Bounds on ground-state correlations in the site-dependent Hubbard model on a chain with four-rings and five sites per cell at n = 1

Spin-½ electrons move on an infinite one-dimensional lattice with sites A, B, C, D and E in each cell. Each cell's bonds, with the far end's cell offset in brackets, are of three types:
  α: A–C, A–E
  β: B–C, B–E, C–D, D–E
  γ: A–E(1), C–A(1)
Coordination numbers are 4 for A, C and E, and 2 for B and D.

  H = −Σ_bonds t T_ij + Σ_sites (U/2) q_i²,

with T_ij = Σ_σ (c†_iσ c_jσ + h.c.) and q_i = n_i − 1. Here t = 1; U = 2 on A, B and D; U = −4 on C and E. There is n = 1 electron per site, and e is the ground-state energy per site. What can be proved about ⟨q(A0)²⟩ and ⟨S(A0)·S(C0)⟩, with S_i the spin at i, and about other local means, in any ground state averaged over the translations and point symmetries of H? Sites are named by position, so B1 is site B of cell 1.

Bounds and proved ranges are rounded outwards (lower ends down, upper ends up). Percentages and ratios come from the printed numbers.

Averaging also over spin rotations and the particle–hole symmetry changes none of the means bounded here. The state's expectation values (moments) have the given density, and obey four more kinds of constraint. Minimizing and maximizing a mean over all symmetric moments that do so is a semidefinite program, whose dual certifies the range.

Positivity: ⟨O†O⟩ ≥ 0 for every O on one bond, and for all linear combinations of the following. Operators are taken from windows: those of radius 0 to 2, counted in bonds, around the sites A0 E1 hold 2, 8 and 15 sites. The largest supplies c_i; b_i. That of radius 1 supplies S_i; {n_i, n_i²}; c_i c_i; c†_i c_j; c_i c_j; q_i c_j; S_i c_j; c†_i c_j c_j; S_i S_j. Here a pair i, j is a bond; b_iσ = (2n_i,−σ − 1)c_iσ. Adjoints and all spin components are included. These involve 736 moments and give e ≥ −1.701.

Energy: a ground state lies below every trial state. Uncorrelated sites, filled at random so as to minimize just the on-site terms, have energy −0.8. A BCS state (on-site pair amplitudes up to 0.14, local spins up to 0.32, a net spin of 0.14 per site) gives e ≤ −1.514. Matrix-product states of bond dimension 16, 40 and 100 give e ≤ −1.494, −1.548 and −1.572. So the moments' energy is held below −1.572.

Stationarity: ⟨[H, O]⟩ = 0 for every number-conserving O. A search among O of low degree gave 19 independent equations with no new moments, raising the bound to −1.698. Of six simple examples, the two most violated without stationarity follow. We write P_ij = c†_i↑ c†_i↓ c_j↓ c_j↑ + h.c., X_ij = Σ_σ (c†_iσ c_jσ + h.c.)(n_i,−σ − ½), Y_ij = Σ_σ (c†_iσ c_jσ + h.c.)(n_i,−σ − n_j,−σ)², S_ij = ½ c†_i σ c_j + h.c. (σ being the Pauli matrices) and R_kij = c†_k↑ c†_k↓ (c_i↓ c_j↑ + c_j↓ c_i↑) + h.c.
O = Σ_σ (n_i,−σ − ½) c†_iσ c_jσ − h.c., with i = A1, j = E2, gives after merging equivalent terms
  −1 + 2⟨q(A1)²⟩ + ⟨X(A1,A2)⟩ + 2⟨X(A1,B2)⟩ + 1.5⟨T(A1,E2)⟩ − ⟨q(A1) q(E2)⟩ + 4⟨S(A1)·S(E2)⟩ + 2⟨P(A1,E2)⟩ − 2⟨Y(A1,E2)⟩ − 0.5⟨q(A1) T(C1,E2)⟩ + 2⟨S(A1)·S(C1,E2)⟩ + ⟨R(A1,C1,E2)⟩ − 0.5⟨q(A1) T(E1,E2)⟩ + 2⟨S(A1)·S(E1,E2)⟩ + ⟨R(A1,E1,E2)⟩ − 0.5⟨q(A1) T(C0,E2)⟩ + 2⟨S(A1)·S(C0,E2)⟩ + ⟨R(A1,C0,E2)⟩ = 0.
Without stationarity, the moments found at the lowest and highest ⟨q(A0)²⟩ make it −1.92 and 1.98.
O = Σ_σ (n_i,−σ − ½) c†_iσ c_jσ − h.c., with i = A1, j = C1, gives after merging equivalent terms
  −1 + 2⟨q(A1)²⟩ + 2⟨X(A1,B1)⟩ + 1.5⟨T(A1,C1)⟩ − ⟨q(A1) q(C1)⟩ + 4⟨S(A1)·S(C1)⟩ + 2⟨P(A1,C1)⟩ − 2⟨Y(A1,C1)⟩ + ⟨X(A1,A2)⟩ − 0.5⟨q(A1) T(C1,E1)⟩ + 2⟨S(A1)·S(C1,E1)⟩ + ⟨R(A1,C1,E1)⟩ − 0.5⟨q(A1) T(C1,E2)⟩ + 2⟨S(A1)·S(C1,E2)⟩ + ⟨R(A1,C1,E2)⟩ − 0.5⟨q(A1) T(C0,C1)⟩ + 2⟨S(A1)·S(C0,C1)⟩ + ⟨R(A1,C0,C1)⟩ = 0.
Without stationarity, the moments found at the lowest and highest ⟨q(A0)²⟩ make it −1.32 and 1.13.

Stability: the state is a ground state of H − μN for some chemical potential μ, so ⟨O†[H − μN, O]⟩ ≥ 0. This is imposed for linear combinations of one-site operators from the window of radius 1. Particle–hole symmetry allows μ = 0, so they may add or remove particles. For Hermitian O it is the sum rule ⟨[O, [H, O]]⟩ ≥ 0:
  O = q(A0) gives 2⟨T(A0,C0)⟩ + 2⟨T(A0,E1)⟩ ≥ 0.

The table has the proved ranges as constraints are added, and then as some are weakened again.
constraints | ⟨q(A0)²⟩ | ⟨S(A0)·S(C0)⟩ | seconds
single bonds and energy | 0.000 to 1.000 | −0.703 to 0.221 | <0.1
positivity and energy | 0.100 to 0.794 | −0.218 to 0.088 | 1
+ stationarity | 0.200 to 0.672 | −0.198 to 0.068 | 1
+ stability | 0.200 to 0.640 | −0.183 to 0.068 | 2
all four, with the mean-field ceiling −1.514 | 0.154 to 0.649 | −0.197 to 0.078 | 2
no energy ceiling | 0.071 to 0.655 | −0.203 to 0.082 | 2
no energy ceiling and no stability | 0.000 to 1.000 | −0.433 to 0.250 | 1
For ⟨q(A0)²⟩, stationarity narrows the range by 32%, and stability then narrows it by 6.8%. With no ceiling it is 1.3 times as wide, and there stability cuts 42% of the range. For ⟨S(A0)·S(C0)⟩, stationarity narrows the range by 13%, and stability then narrows it by 5.6%. With no ceiling it is 1.1 times as wide, and there stability cuts 58% of the range.

With all constraints, the proved ranges are these, beside uncertified values.
mean | bonds apart | proved range | best trial state | mean field
⟨q(A0)²⟩ | 0 | 0.200 to 0.640 | 0.422 | 0.490
⟨q(C0)²⟩ | 0 | 0.560 to 0.760 | 0.656 | 0.540
⟨q(B0)²⟩ | 0 | 0.089 to 0.489 | 0.267 | 0.298
⟨T(B0,E0)⟩ | 1 | 0.545 to 0.925 | 0.794 | 0.832
⟨T(A0,E1)⟩ | 1 | 0.438 to 1.253 | 0.948 | 1.006
⟨T(A0,C0)⟩ | 1 | 0.222 to 0.910 | 0.560 | 0.580
⟨S(A0)·S(C0)⟩ | 1 | −0.183 to 0.068 | −0.027 | −0.034
⟨S(B0)·S(E0)⟩ | 1 | −0.193 to 0.034 | −0.058 | −0.073
⟨S(A0)·S(E1)⟩ | 1 | −0.209 to 0.045 | −0.074 | −0.097
⟨S(A0)·S(B1)⟩ | 2 | −0.477 to 0.250 | −0.016 | 0.030
⟨S(C0)·S(E2)⟩ | 2 | −0.152 to 0.152 | −0.001 | −0.005
⟨S(E0)·S(E1)⟩ | 2 | −0.153 to 0.154 | 0.001 | 0.0003
⟨q(A0) q(E1)⟩ | 1 | −0.480 to 0.237 | −0.137 | −0.126
⟨q(A0) q(C0)⟩ | 1 | −0.456 to 0.318 | −0.039 | −0.042
⟨q(B0) q(E0)⟩ | 1 | −0.395 to 0.141 | −0.101 | −0.086
⟨q(A0) q(A1)⟩ | 2 | −0.411 to 0.427 | −0.005 | −0.0002

The sign of the spin correlation is left open for ⟨S(A0)·S(C0)⟩, ⟨S(B0)·S(E0)⟩, ⟨S(A0)·S(E1)⟩, ⟨S(A0)·S(B1)⟩, ⟨S(C0)·S(E2)⟩ and ⟨S(E0)·S(E1)⟩. The ranges prove, for instance, ⟨q(C0)²⟩ > ⟨q(B0)²⟩. They exclude the mean-field value of ⟨q(C0)²⟩. The energy itself is known to 16% of the 0.772 gained over the uncorrelated sites: −1.698 ≤ e ≤ −1.572.